Rydberg blockade on a 15-site patch of the kagome lattice, at detuning Δ = −1

15 atoms sit on a triangular grid of spacing 1 (dots are empty):
 .   1   2   .   3
   .   4   .   5
 6   7   8   9  10
  11   .  12   .
13   .  14  15   .
A radius of 2.3 blockades 54 pairs. No such pair may be doubly excited. In units of half the Rabi frequency, H = −Σ σˣᵢ − Δk on the allowed configurations, where k counts excited atoms and Δ = −1. Bound the lowest energy E₀.

Bounds, including those on Hψ/ψ, ⟨k⟩ and the cliques' levels, are rounded outwards (lower ones down, upper ones up). Widths come from the printed bounds.

Keeping the blockade only inside the cliques {1,4,6,7,8}, {2,3,5}, {9,10,12,15}, {11,13,14} enlarges the space, which can only lower the energy. Each clique is then a superatom whose drive grows as √size, with lowest level −(−1 + √(1 + 4×5))/2 > −1.792, −(−1 + √(1 + 4×4))/2 > −1.562 and −(−1 + √(1 + 4×3))/2 > −1.303, so E₀ ≥ −1.792 − 1.562 − 2×1.303 = −5.96.

Off-diagonal elements are ≤ 0, so E₀ ≥ min Hψ/ψ for any ψ > 0 (Barta). The N(k) configurations with k excitations leave at most F(k) atoms free to be excited. Take ψ = 0.4ᵏ. Then Hψ/ψ (last column) is lowest for an excited set that leaves the most free:
k | N | such a set | its free atoms | F | −k/0.4 + k − 0.4F ≥
0 | 1 | {} | {1…15} | 15 | −6
1 | 15 | {3} | {1,4,6,7,8,11…15} | 10 | −5.5
2 | 51 | {1,13} | {3,5,9,10,12,15} | 6 | −5.4
3 | 47 | {1,3,13} | {12,15} | 2 | −5.3
4 | 7 | {1,3,11,15} | {} | 0 | −6
So this ψ gives E₀ ≥ −6.00. From above, ψ = 0.35ᵏ weights the rows by N×0.1225ᵏ ≈ 1, 1.84, 0.765, 0.0864, 0.00158. The unrounded weights give ⟨k⟩ ≥ 0.9845, so E₀ ≤ −(−1 + 2/0.35)⟨k⟩ ≤ −4.64.

Now let ψ be any function of k. Barta gives E₀ ≥ −5.55 if every ratio r(k) = ψ(k+1)/ψ(k) has F(k)r(k) ≤ 5.55 + k − k/r(k−1). Rounding each down:
  r(0) = 5.55/15 → 0.37
  r(1) = (5.55 + 1 − 1/0.37)/10 → 0.384
  r(2) = (5.55 + 2 − 2/0.384)/6 → 0.39
  r(3) = (5.55 + 3 − 3/0.39)/2 → 0.428
and finally 5.55 + 4 − 4/0.428 ≈ 0.20 ≥ 0. This is a tridiagonal eigenproblem with squared off-diagonals (k+1)F(k) = 15, 20, 18, 8. Rayleigh's upper bound replaces F(k) by its mean (k+1)N(k+1)/N(k), giving 15, 2²×51/15 ≈ 13.6, 3²×47/51 ≈ 8.29, 4²×7/47 ≈ 2.38.

Or each excited atom brings its own factor:
atoms | neighbours | factor | true occupation ≈
3, 13 | 3: {2,5,9,10} | 0.48 | 0.12
1, 15 | 1: {2,4,6,7,8} | 0.47 | 0.11
6, 10 | 6: {1,4,7,8,11,13} | 0.41 | 0.07
2, 14 | 2: {1,3,4,5,7,8,9} | 0.41 | 0.06
5, 11 | 5: {2,3,4,8,9,10,12} | 0.37 | 0.07
4, 12 | 4: {1,2,5…9,11,12} | 0.3 | 0.04
7, 9 | 7: {1,2,4,6,8,9,11,12,13,14} | 0.26 | 0.03
8 | 8: {1,2,4,5,6,7,9,10,11,12,14,15} | 0.22 | 0.02
Of the 121 configurations, none is worse than the first of these three:
  {2,6,10,14} excited, none free: 4 − 4/0.41 ≥ −5.757
  {3,8,13} excited, none free: 3 − 2/0.48 − 1/0.22 ≥ −5.713
  {1,9,11} excited, none free: 3 − 1/0.47 − 1/0.26 − 1/0.37 ≥ −5.677
So E₀ ≥ −5.757, against −6.00 with one factor.

Barta's and Rayleigh's bounds, each optimized separately, with parameters counted after symmetry and widths relative to the 4.7582 that driving provably gains:
  ψ(k), from the two tridiagonal eigenvalues (4 parameters): [−5.5448, −4.6668], 18%
  a factor per excited atom (8 parameters): [−5.6446, −4.7462], 19%
  × a function of k (11 parameters): [−4.9527, −4.7526], 4.2%
  × a factor per free atom (19 parameters): [−4.7870, −4.7581], 0.61%
  × pair factors at distance 2 in the blockade graph (39 parameters): [−4.7661, −4.7582], 0.17%
  eigenvector (all 121 configurations): [−4.7583, −4.7582]

Elsewhere ψ(k) gives [−3.02, −2.76] at Δ = −4, [−7.08, −5.79] at Δ = 0, [−11.64, −9.72] at Δ = 2 and [−80.41, −80.11] at Δ = 20. For large Δ the ends approach −4Δ − 8/Δ and −4Δ − 2.38/Δ.